Lower bounds from smaller clusters, for charges (+3, −1, −1, −1) of masses (∞, 10, 1, 1) in a plane

Four point charges move in a continuous plane, with H = Σ pᵢ²/2mᵢ + Σᵢ<ⱼ qᵢqⱼ/rᵢⱼ and ħ = 1. Particles 1 to 4 have charges +3, −1, −1, −1 and masses ∞, 10, 1, 1. E is the bottom of the spectrum, with identical particles symmetric in space. Labels such as 12 name groups of particles. Bound E by splitting H.

Bounds are rounded outwards (lower ones down, upper ones up). Gaps, and percentages of them, come from the printed numbers.

If H is split into pieces, E is at least the sum of their ground energies. An attraction −g/r with kinetic energy νk²/2, where the momentum k is conjugate to the separation, has the ground energy −2g²/ν. An isolated pair has ν = 1/mᵢ + 1/mⱼ:
attracting pairs | g | ν | energy alone
12 | 3 | 0.1 | −180
13, 14 | 3 | 1 | −18

Drop the repulsions (23, 24, 34) and divide each particle's kinetic energy equally among its attractions. Rounded down, the pairs get ν₁₂ = 0.1; ν₁₃ = ν₁₄ = 1, so E ≥ −2[9/0.1 + 2 × 9/1] = −216.00. Letting each k mix in the other particles' momenta was found to gain under 2%.

A triple can also keep part of a repulsion. Each takes a positive part of the kinetic form, which fixes its three ν (rounded here, with their shares of the isolated values; the rest of each is spent in triples that lack that pair). Its energy is at least inf (hφ)/φ for its Hamiltonian h and any φ > 0 (Barta). Here log φ is a polynomial of 255 terms in compactified distances, and Bernstein expansions verify the infimum. With optimized shares:
123 (and likewise 124): potential −1.5/r₁₂ − 1.47/r₁₃ + 1/r₂₃, with ν₁₂ = 0.05000 (50%), ν₁₃ = 0.29401 (29%), ν₂₃ = 0.33835 (31%). Its pair 12 alone would have −90.00, and the triple is above −91.994.
134: potential −1.53/r₁₃ − 1.53/r₁₄ + 1/r₃₄, with ν₁₃ = 0.7053 (71%), ν₁₄ = 0.7053 (71%), ν₃₄ = 1.3576 (68%). Its pair 13 alone would have −6.638, and the triple is above −9.044.
So E ≥ −2 × 91.994 − 9.044 ≥ −193.04.

From above, 200 correlated Gaussians give E ≤ −192.14, in ball arithmetic. Relative to that energy:
pieces | E ≥ | gap | seconds
pairs, equal shares | −216.00 | 12% | –
triples | −193.04 | 0.47% | 50
Thus −193.04 ≤ E ≤ −192.14, from the row for triples. Triples close 96% of the gap that pairs leave.

The rest is uncertified. The triples' own trial energies add up to −192.15, so up to about 99% of their gap comes from bounding them, and the rest from the splitting. With the repulsions dropped, the best triples would give about −216. In the Gaussian state the repulsion is 13.7 (23, 24) and 3.57 (34), or 72% of the pairs' gap of 23.86. Each triple's mean in that state exceeds its bound. The last column is the loss, relative to |E|, of the best splitting without that triple and its copies.
triple | mean | excess, over all copies | loss without it
123 (×2) | −91.593 | 0.802 | 9.0%
134 | −8.961 | 0.083 | 2.1%

The relaxations' optimal ⟨1/r⟩, beside the Gaussian state's:
pairs | coupling | triples' optimum | Gaussians
12 | −3 | 120 | 120
13, 14 | −3 | 7.1 | 6.99
23, 24 | +1 | 6.8 | 6.84
34 | +1 | 3.5 | 3.57